Bose–Hubbard model on the face-centred cubic lattice at fixed chemical potential: moment bootstrap

Each site of the infinite face-centred cubic lattice holds any number of bosons, n = b†b. A site has 12 neighbours.
H = −Σ_⟨ij⟩ (b_i†b_j + h.c.) + 8 Σ n_i(n_i − 1) − 19 Σ n_i.
Bound e, the lowest energy per site over all particle numbers.

Bounds and proved ranges are rounded outwards (lower ends down, upper ends up). Gaps come from the rounded bounds.

For a first lower bound, dropping (b_i − b_j)†(b_i − b_j) ≥ 0 from every bond leaves 8n(n − 1) − 31n on each site. For n = 0, 1, 2, … this convex function starts 0, −31, −46, −45, −28, so e ≥ −46.

Trial states give the upper bounds −37.42 from a mean-field product with ⟨n⟩ = 2.25 and |⟨b⟩| = 1.41; −37.45 from a product of clusters of 4 sites.

The bootstrap works with the moments of a large periodic lattice's ground state, which stays a ground state when averaged over the space group, complex conjugation and the global phase. Let 1 be a neighbour of site 0, and average over the choices. Then
e = −19⟨n⟩ + 8⟨b†²b²⟩ − 12⟨b₀†b₁⟩.
Minimizing this under constraints that the ground state obeys gives a lower bound. For any operators O, the matrix ⟨O†O′⟩ is positive (positivity), and ⟨[H, O]⟩ = 0 (stationarity). As no O can lower the energy, the matrix G(O, O′) = ½⟨O†[H, O′] + O′†[H, O]⟩ is positive too (stability). For example,
G(b, b) = 19⟨n⟩ − 16⟨b†²b²⟩ + 12⟨b₀†b₁⟩
G(b†, b†) = −19 + 13⟨n⟩ + 16⟨b†²b²⟩ − 12⟨b₀†b₁⟩
G(n, n) = 12⟨b₀†b₁⟩
G(b², b²) = 22⟨b†²b²⟩ − 32⟨b†³b³⟩ + 24⟨b₀†²b₀b₁⟩
G(b†b², b†b²) = 3⟨b†²b²⟩ − 29⟨b†³b³⟩ − 16⟨b†⁴b⁴⟩ + 24⟨b₀†²b₀b₁⟩ + 12⟨b₀†³b₀²b₁⟩
G(b†², b†²) = −44 + 104⟨n⟩ + 170⟨b†²b²⟩ + 32⟨b†³b³⟩ − 48⟨b₀†b₁⟩ − 24⟨b₀†²b₀b₁⟩
G(b, b†b²) = 3⟨b†²b²⟩ − 16⟨b†³b³⟩ + 12⟨b₀†²b₀b₁⟩

The first rung is positivity for the operators 1, b₀², b₀³, and b, b† and n on site 0 and its 12 neighbours. Later rungs add stationarity and stability, which grow with the moments in use, and these groups of operators with their adjoints (not counting any that the first rung has):
hops (24 operators): b_i†b_j, n_j on bonds at site 0
cubics (122 operators): b_i, n_i b_i, n_i b_j, b_i†b_j² on the hops' bonds
pairs (49 operators): b_i², b_i b_j there
quartics (73 operators): b_i†²b_i², b_i†²b_i b_j, n_i n_j there
integers: ⟨O†(n₀ − m)(n₀ − m − 1)O′⟩ is positive, for m = 0…3 and O of degree 2 or less
Each dual certificate is checked in interval arithmetic. Its residual is controlled by a priori bounds ⟨b†ᵏbᵏ⟩ ≤ 3.0, 5.7, 9.2, 13, … for k = 1, 2, …, which follow from G(bᵏ, bᵏ) ≥ 0.

Each row keeps the earlier constraints. Where there was a choice, the first column shows the gap that each candidate would leave, and the best was taken. Gaps to −37.45 are relative to the size of the best trial state's hopping energy, which is 23.7.
gap if added | added | moments | largest matrix | e ≥ | gap | seconds (other candidates excluded)
– | first rung | 11 | 14 | −47.54 | 43% | 0.04
– | stationarity and stability | 19 | 14 | −47.54 | 43% | 0.05
hops 6.0%, cubics 10%, pairs 43%, quartics 25%, integers 36% | hops | 117 | 38 | −38.87 | 6.0% | 0.3
cubics 3.7%, pairs 4.1%, quartics 2.8%, integers 6.0%* | quartics | 320 | 111 | −38.11 | 2.8% | 2
cubics 2.2%, pairs 2.8%, integers 2.7% | cubics | 913 | 111 | −37.98 | 2.2% | 20
pairs 2.2%, integers 2.2% | pairs | 913 | 111 | −37.98 | 2.2% | 22
– | integers | 913 | 111 | −37.98 | 2.2% | 21
The last rung has 40 stationarity equations. Its gap is 4.3% without stability, 3.7%* without quartics, 3.0% without hops, 2.7% without cubics, 2.3% without stationarity and still 2.2% without integers or without pairs. An asterisk means that the solver stalled short of the optimum, and the entry is the best that was certified with those constraints or some of them.

Some optimal moments of the first and last rungs follow. They are uncertified, and quantities at an optimum use their unrounded values. Extremizing a moment on the last rung, with the energy held below the best trial state's, proves a range for it. A dash marks a first-rung moment that isn't in e, or a range that wasn't calculated.
moment | first rung | last rung | proved range
⟨n⟩ | 2.44 | 2.26 | 2.17 to 2.32
⟨b†²b²⟩ | 3.50 | 3.63 | 3.31 to 3.84
⟨b₀†b₁⟩ | 2.44 | 2.00 | 1.87 to 2.06
⟨n₀n₁⟩ | – | 5.063 | –
⟨b†³b³⟩ | – | 3.831 | –
At the last optimum, G(b, b†b²)² ≤ G(b, b) G(b†b², b†b²) reads 4.19² ≤ 8.90 × 10.1. The density is strictly between 2 and 3, which excludes a Mott insulator of integer filling. In all, −37.98 ≤ e ≤ −37.45. Fitted to the last rung's moments, the operator A ≈ b₀ + 0.65n₀b₀ − 0.18 Σ_j b_j + 0.02n₀ Σ_j b_j − 0.027 Σ_j n_j b_j has ⟨A†A⟩ = 0.000056 before rounding, against 2.3 for its first term alone, so its square is a nearly tight constraint.

With stationarity, stability, hops, quartics and cubics added, at other chemical potentials:
coefficient of Σ n | e ≥ | trial state's e | ⟨n⟩
−11 | −21.95 | −21.48 | 1.64 to 1.81
−15 | −29.45 | −28.95 | 1.91 to 2.07
−23 | −47.55 | −46.98 | 2.43 to 2.58
−27 | −58.15 | −57.54 | 2.69 to 2.84